Ising model on the NbO net, with J₁, J₂, J₃, W₁, W₂ and h

The infinite NbO net consists of the integer points (x, y, z) with one or two odd coordinates, with metric R² = x² + y² + z². Each site has a spin σ = ±1, and H = Σ J σᵢσⱼ + Σ W σᵢσⱼσₖ − Σ h σᵢ, counting each pair once, with couplings labelled by symmetry class. W₁ acts on every image of the right triangle (1,0,0), (0,1,0), (1,1,0) (4 per site). W₂ acts on every image of the equilateral triangle (1,0,0), (0,1,0), (0,0,1) (8/3 per site).

class | R² | example | pairs per site
1 | 1 | (1,0,0) to (1,1,0) | 2
2 | 2 | (1,0,0) to (0,1,0) | 4
3 | 3 | (1,1,0) to (0,0,1) | 4

Bound the ground-state energy per site, E₀, for (J₁, J₂, J₃, W₁, W₂, h) = (4, 1, 1, −1, 1, 25), (5, 2, 1, 1, −1, 19) and (6, 1, 1, 3, 2, 89).

With spatial averages M = ⟨σ⟩, C = ⟨σᵢσⱼ⟩ and T = ⟨σᵢσⱼσₖ⟩, the energy per site is E = 2J₁C₁ + 4J₂C₂ + 4J₃C₃ + 4W₁T₁ + (8/3)W₂T₂ − hM. An inequality that holds in every state of a small cluster can be averaged over all the cluster's symmetry images. That makes it a linear constraint on these moments in any configuration, periodic or not. Below, a, b, c, … are the values on a cluster's sites, in order, and brackets give the classes of their pairs. Each step adds a constraint that the last optimum violates, and minimizes E again. The steps were picked from a wider search, with the final certificate known.

For (4, 1, 1, −1, 1, 25), E = −25M + 8C₁ + 4C₂ + 4C₃ − 4T₁ + (8/3)T₂. Term by term, E ≥ −143/3 at the moments (M, C₁, C₂, C₃, T₁, T₂) = (1, −1, −1, −1, 1, −1).
On the pair a (1,0,0), b (1,1,0) [in class 1], L₁ = ⟨(1−a)(1−b)⟩ = 1 − 2M + C₁ ≥ 0. It was −2 at the last optimum; now linear programming gives E ≥ −95/3 at (1, 1, −1, −1, 1, −1).
On (1,1,0), (0,0,1) [in class 3], L₂ = ⟨(1−a)(1−b)⟩ = 1 − 2M + C₃ ≥ 0. It was −2; now E ≥ −71/3 at (1, 1, −1, 1, 1, −1).
On (1,0,0), (0,1,0) [in class 2], L₃ = ⟨(1−a)(1−b)⟩ = 1 − 2M + C₂ ≥ 0. It was −2; now E ≥ −68/3 at (0, −1, −1, −1, 1, −1).
On the right triangle a (1,0,0), b (0,1,0), c (1,1,0) [ac, bc in class 1; ab in 2], ⟨(a+b+c)²⟩ = 3 + 4C₁ + 2C₂ ≥ 1, as the sum is odd, so L₄ = 1 + 2C₁ + C₂ ≥ 0. It was −2; now E ≥ −61/3 at (1/3, −1/3, −1/3, −1/3, 1, −1).
On (1,0,0), (0,1,0), (1,1,0) [ac, bc in 1; ab in 2; abc in T₁], L₅ = ⟨(1−a)(1−b)(1−c)⟩ = 1 − 3M + 2C₁ + C₂ − T₁ ≥ 0. It was −2; now E ≥ −47/3 at (1, 1, 1, 1, 1, −1).
On (1,0,0), (0,1,0), (0,0,1), add these lines, whose means follow the arrows:
  −(a + b + c) → −3M
  −(ab + ac + bc) → −3C₂
  3abc → 3T₂
Over 2³ states the least sum is −3, so L₆ = 1 − M − C₂ + T₂ ≥ 0. It was −2; now E ≥ −37/3 at (1/3, −1/3, −1/3, −1/3, −1, −1).
The certificate is E + 37/3 = 4L₂ + (5/3)L₃ + 4L₅ + (5/3)L₆ + (1 + T₂), in which no term is negative. From above, a search of periodic cells suggests σ = −1 only at (0,1,0), (0,1,1), with periods (2,0,0), (0,2,0), (0,0,2) (6-site cell). Per cell 4 of 12, 16 of 24 and 16 of 24 pairs are antiparallel, and the moments are (1/3, 1/3, −1/3, −1/3, 1/3, −1), so E₀ = −37/3.
Relative to the ordering energy (a uniformly random configuration’s energy minus this one’s), 37/3, the gap went 286%, 157%, 92%, 84%, 65%, 27%, 0, and dropping one constraint reopens it to 49% (L₂), 27% (L₃), 65% (L₅) or 27% (L₆). The simpler choice of σ = +1 everywhere has moments (1, 1, 1, 1, 1, 1), so the certificate's nonzero term is 1 + T₂ = 2, and it lies 2 above the lower bound.

For (5, 2, 1, 1, −1, 19), E = −19M + 10C₁ + 8C₂ + 4C₃ + 4T₁ − (8/3)T₂. With L₁ to L₆, E ≥ −61/3 at (1/3, −1/3, −1/3, −1/3, −1, 1).
On (1,0,0), (0,1,0), (0,0,1) [all pairs in class 2; abc in T₂], L₇ = ⟨(1−a)(1−b)(1−c)⟩ = 1 − 3M + 3C₂ − T₂ ≥ 0. It was −2; now E ≥ −259/15 at (1/5, −3/5, 1/5, −3/5, −1, 1).
On (1,0,0), (0,1,0), (1,1,0) [ab in class 2; abc in T₁], ⟨(1−a)(1+b)(1−c) + (1+a)(1−b)(1−c)⟩ = 2 − 2M − 2C₂ + 2T₁, so L₈ = 1 − M − C₂ + T₁ ≥ 0. It was −2/5; now E ≥ −47/3 at (1/5, −3/5, 1/5, −3/5, −3/5, 1).
On the tetrahedron a (1,0,0), b (0,1,0), c (1,1,0), d (1,0,1), add:
  bd → C₃
  abc + acd → 2T₁
Over 2⁴ states the least sum is −1, so L₉ = 1 + C₃ + 2T₁ ≥ 0. It was −4/5; now E ≥ −187/15 at (1/5, −3/5, 1/5, 1/5, −3/5, 1).
On the tetrahedron a (1,0,0), b (0,1,0), c (1,1,0), d (0,0,1), add:
  d − c → 0
  ac + bc → 2C₁
  −(ad + bd) → −2C₂
  −2cd → −2C₃
  abc → T₁
  −abd → −T₂
Over 2⁴ states the least sum is −2, so L₁₀ = 2 + 2C₁ − 2C₂ − 2C₃ + T₁ − T₂ ≥ 0. It was −8/5; now E ≥ −37/3 at (1/3, −1/3, 1/3, −1/3, −1/3, 1).
The certificate is E + 37/3 = L₁ + (53/12)L₅ + (5/4)L₇ + (25/6)L₉ + (1/12)L₁₀ + (4/3)(1 − T₂). Take σ = −1 only at (1,0,0), (0,0,1), with periods (2,0,0), (0,2,0), (0,0,2) (6-site cell). Per cell 8 of 12, 8 of 24 and 16 of 24 pairs are antiparallel, which matches the optimum, so E₀ = −37/3.
Relative to the ordering energy, 37/3, the gap went 65%, 40%, 27%, 1.1%, 0, and dropping one constraint reopens it to 14% (L₅), 21% (L₇), 27% (L₉) or 1.1% (L₁₀). Dropping just L₁ costs nothing. As C₂ = 1/3 − L₁ + (5/12)L₅ + (1/4)L₇ + (1/6)L₉ + (1/12)L₁₀ − (1/3)(1 − T₂), any configuration within ε of E₀ has 1/3 − ε ≤ C₂ ≤ 1/3 + ε.

For (6, 1, 1, 3, 2, 89), E = −89M + 12C₁ + 4C₂ + 4C₃ + 12T₁ + (16/3)T₂. With L₁ to L₁₀, E ≥ −319/6 at (1/2, 0, 0, 0, −1/2, −1/2).
On a (1,0,0), b (0,1,0), c (1,1,0), d (0,0,1), e (1,0,1) [ac, ae, bc, de in 1; ab, ad, bd, ce in 2; be, cd in 3], ⟨(a+b+c+d+e−2)²⟩ = 9 − 20M + 8C₁ + 8C₂ + 4C₃ ≥ 1, so L₁₁ = 2 − 5M + 2C₁ + 2C₂ + C₃ ≥ 0. It was −1/2; now E ≥ −793/15 at (3/5, 1/5, 1/5, 1/5, −1/5, −1/5).
On the octahedron a (1,0,0), b (0,1,0), c (1,1,0), d (0,0,1), e (1,0,1), f (0,1,1) [ac, ae, bc, bf, de, df in 1; ab, ad, bd, ce, cf, ef in 2; af, be, cd in 3], ⟨(a+b+c+d+e+f−3)²⟩ = 15 − 36M + 12C₁ + 12C₂ + 6C₃ ≥ 1, so L₁₂ = 7 − 18M + 6C₁ + 6C₂ + 3C₃ ≥ 0. It was −4/5; now E ≥ −158/3 at (2/3, 1/3, 1/3, 1/3, 0, 0).
The certificate is E + 158/3 = (21/2)L₁ + (13/4)L₂ + (119/6)L₃ + (16/3)L₆ + 12L₈ + (1/4)L₁₂. Take σ = −1 only at (0,1,0), with periods (2,0,0), (0,2,0), (0,0,2) (6-site cell). Per cell 4 of 12, 8 of 24 and 8 of 24 pairs are antiparallel, which matches the optimum, so E₀ = −158/3.
Relative to the ordering energy, 158/3, the gap went 0.95%, 0.38%, 0, and dropping one constraint reopens it to 8.2% (L₂), 18% (L₆), 22% (L₈) or 0.38% (L₁₂). Dropping just L₁ or L₃ costs nothing. For general couplings the multipliers are (h − 8J₂ − 8J₃ − 12W₁ − 8W₂)/2 on L₁, (8J₃ + h − 4J₁ − 8J₂ − 12W₁ − 8W₂)/4 on L₂, (3h − 12J₁ − 24J₃ − 12W₁ − 8W₂)/6 on L₃, 8W₂/3 on L₆, 4W₁ on L₈ and (4J₁ + 8J₂ + 8J₃ + 12W₁ + 8W₂ − h)/12 on L₁₂. Varying h alone, the proof holds for 76 ≤ h ≤ 92. Below 76 the structure is beaten by σ = −1 only where y + z ≡ 0 mod 2 (3-site cell), with moments (1/3, −1/3, −1/3, 1, −1, −1). Above 92 it is beaten by σ = +1 everywhere, with moments (1, 1, 1, 1, 1, 1).

The searches whose results were kept took 0.9 s.